Temple's bound as a function of the coupling for a quadratic-plus-quartic potential on the line

(a) A particle on the line has H = −d²/dx² + V with V = x² + gP and P = x⁴ + 2x² (ħ²/2m = 1). E₀ is its lowest energy. Enclose E₀ by explicit functions of a small g ≥ 0.
(b) As in (a), with P = x⁴ + x².

Bounds are rounded outwards (lower ones down, upper ones up). Percentage gaps come from the rounded numbers as printed.

(a) The ground state has no node, so work among even states. By symmetry all formulas are written for x > 0.

At g = 0, φ = e^(−x²/2) has energy 1 and the next level is 5. As P ≥ 0, the next level stays at or above 5. Averaging over the normalized φ², ⟨xⁿ⁺²⟩/⟨xⁿ⟩ = (n + 1)/2, so ⟨x²⟩ = 1/2, ⟨x⁴⟩ = 3/4, ⟨x⁶⟩ = 15/8, ⟨x⁸⟩ = 105/16, ⟨x¹⁰⟩ = 945/32, ⟨x¹²⟩ = 10395/64, ⟨x¹⁴⟩ = 135135/128 and ⟨x¹⁶⟩ = 2027025/256. Then
  ⟨P⟩ = ⟨x⁴ + 2x²⟩ = 3/4 + 1 = 7/4
  ⟨P²⟩ = ⟨x⁸ + 4x⁶ + 4x⁴⟩ = 105/16 + 15/2 + 3 = 273/16
so for g < 16/7, Temple's inequality puts E₀ between η = 1 + 7g/4 and η − 14g²/(4 − 7g/4).

The state ψ = (1 + gh)φ with h = −x⁴/8 − 7x²/8 + 17/32 has ⟨h⟩ = 0 and cancels the first order, leaving (H − η)ψ = g²Rφ with R = (P − 7/4)h = −x⁸/8 − 9x⁶/8 − x⁴ + 83x²/32 − 119/128. Here
  ⟨h²⟩ = ⟨x⁸/64 + 7x⁶/32 + 81x⁴/128 − 119x²/128 + 289/1024⟩ = 105/1024 + 105/256 + 243/512 − 119/256 + 289/1024 = 103/128
  ⟨R⟩ = ⟨−x⁸/8 − 9x⁶/8 − x⁴ + 83x²/32 − 119/128⟩ = −105/128 − 135/64 − 3/4 + 83/64 − 119/128 = −53/16
  ⟨hR⟩ = ⟨x¹²/64 + x¹⁰/4 + 267x⁸/256 − 3x⁶/64 − 2749x⁴/1024 + 561x²/256 − 2023/4096⟩ = 10395/4096 + 945/128 + 28035/4096 − 45/512 − 8247/4096 + 561/512 − 2023/4096 = 977/64
  ⟨R²⟩ = ⟨x¹⁶/64 + 9x¹⁴/32 + 97x¹²/64 + 205x¹⁰/128 − 2357x⁸/512 − 1585x⁶/512 + 8793x⁴/1024 − 9877x²/2048 + 14161/16384⟩ = 2027025/16384 + 1216215/4096 + 1008315/4096 + 193725/4096 − 247485/8192 − 23775/4096 + 26379/4096 − 9877/4096 + 14161/16384 = 87423/128
So the squared norm is N = 1 + 103g²/128, and the form of H − η is q = 977g³/64 − 53g²/16. With Δ = 4 − 7g/4, Temple's inequality reads (Δq − g⁴⟨R²⟩)/(ΔN − q) ≤ E₀ − η ≤ q/N while ΔN > q, that is
  (−53g²/4 + 4279g³/64 − 181685g⁴/256)/(4 − 7g/4 + 209g²/32 − 8537g³/512) ≤ E₀ − η ≤ (977g³/64 − 53g²/16)/(1 + 103g²/128)
Both sides start with the second-order term −53g²/16.

The earlier formula gives the better lower bound at g = 1/7. At three couplings, the best bounds on E₀ and their gap as a share of the second-order term are
g | lower | upper | numerical (uncertified) | size of that term | gap
1/37 | 1.045089 | 1.045181 | 1.045135 | 0.00242 | 3.8%
1/15 | 1.1030 | 1.1066 | 1.1052 | 0.0147 | 24%
1/7 | 1.173 | 1.228 | 1.207 | 0.0676 | 81%

(b) At g = 0, φ = e^(−x²/2) has energy 1 and the next level is 5. As P ≥ 0, the next level stays at or above 5. Averaging over the normalized φ², ⟨xⁿ⁺²⟩/⟨xⁿ⟩ = (n + 1)/2, so ⟨x²⟩ = 1/2, ⟨x⁴⟩ = 3/4, ⟨x⁶⟩ = 15/8, ⟨x⁸⟩ = 105/16, ⟨x¹⁰⟩ = 945/32, ⟨x¹²⟩ = 10395/64, ⟨x¹⁴⟩ = 135135/128 and ⟨x¹⁶⟩ = 2027025/256. Then
  ⟨P⟩ = ⟨x⁴ + x²⟩ = 3/4 + 1/2 = 5/4
  ⟨P²⟩ = ⟨x⁸ + 2x⁶ + x⁴⟩ = 105/16 + 15/4 + 3/4 = 177/16
so for g < 16/5, Temple's inequality puts E₀ between η = 1 + 5g/4 and η − (19/2)g²/(4 − 5g/4).

The state ψ = (1 + gh)φ with h = −x⁴/8 − 5x²/8 + 13/32 has ⟨h⟩ = 0 and cancels the first order, leaving (H − η)ψ = g²Rφ with R = (P − 5/4)h = −x⁸/8 − 3x⁶/4 − x⁴/16 + 19x²/16 − 65/128. Here
  ⟨h²⟩ = ⟨x⁸/64 + 5x⁶/32 + 37x⁴/128 − 65x²/128 + 169/1024⟩ = 105/1024 + 75/256 + 111/512 − 65/256 + 169/1024 = 67/128
  ⟨R⟩ = ⟨−x⁸/8 − 3x⁶/4 − x⁴/16 + 19x²/16 − 65/128⟩ = −105/128 − 45/32 − 3/64 + 19/32 − 65/128 = −35/16
  ⟨hR⟩ = ⟨x¹²/64 + 11x¹⁰/64 + 109x⁸/256 − 53x⁶/128 − 721x⁴/1024 + 819x²/1024 − 845/4096⟩ = 10395/4096 + 10395/2048 + 11445/4096 − 795/1024 − 2163/4096 + 819/2048 − 845/4096 = 595/64
  ⟨R²⟩ = ⟨x¹⁶/64 + 3x¹⁴/16 + 37x¹²/64 − 13x¹⁰/64 − 845x⁸/512 + 157x⁶/256 + 1509x⁴/1024 − 1235x²/1024 + 4225/16384⟩ = 2027025/16384 + 405405/2048 + 384615/4096 − 12285/2048 − 88725/8192 + 2355/2048 + 4527/4096 − 1235/2048 + 4225/16384 = 102567/256
So the squared norm is N = 1 + 67g²/128, and the form of H − η is q = 595g³/64 − 35g²/16. With Δ = 4 − 5g/4, Temple's inequality reads (Δq − g⁴⟨R²⟩)/(ΔN − q) ≤ E₀ − η ≤ q/N while ΔN > q, that is
  (−35g²/4 + 2555g³/64 − 52771g⁴/128)/(4 − 5g/4 + 137g²/32 − 5095g³/512) ≤ E₀ − η ≤ (595g³/64 − 35g²/16)/(1 + 67g²/128)
Both sides start with the second-order term −35g²/16.

The earlier formula gives the better lower bound at g = 1/7. At three couplings, the best bounds on E₀ and their gap as a share of the second-order term are
g | lower | upper | numerical (uncertified) | size of that term | gap
1/35 | 1.034079 | 1.034147 | 1.034114 | 0.00179 | 3.8%
1/14 | 1.07889 | 1.08154 | 1.08053 | 0.0112 | 24%
1/7 | 1.127 | 1.162 | 1.149 | 0.0446 | 78%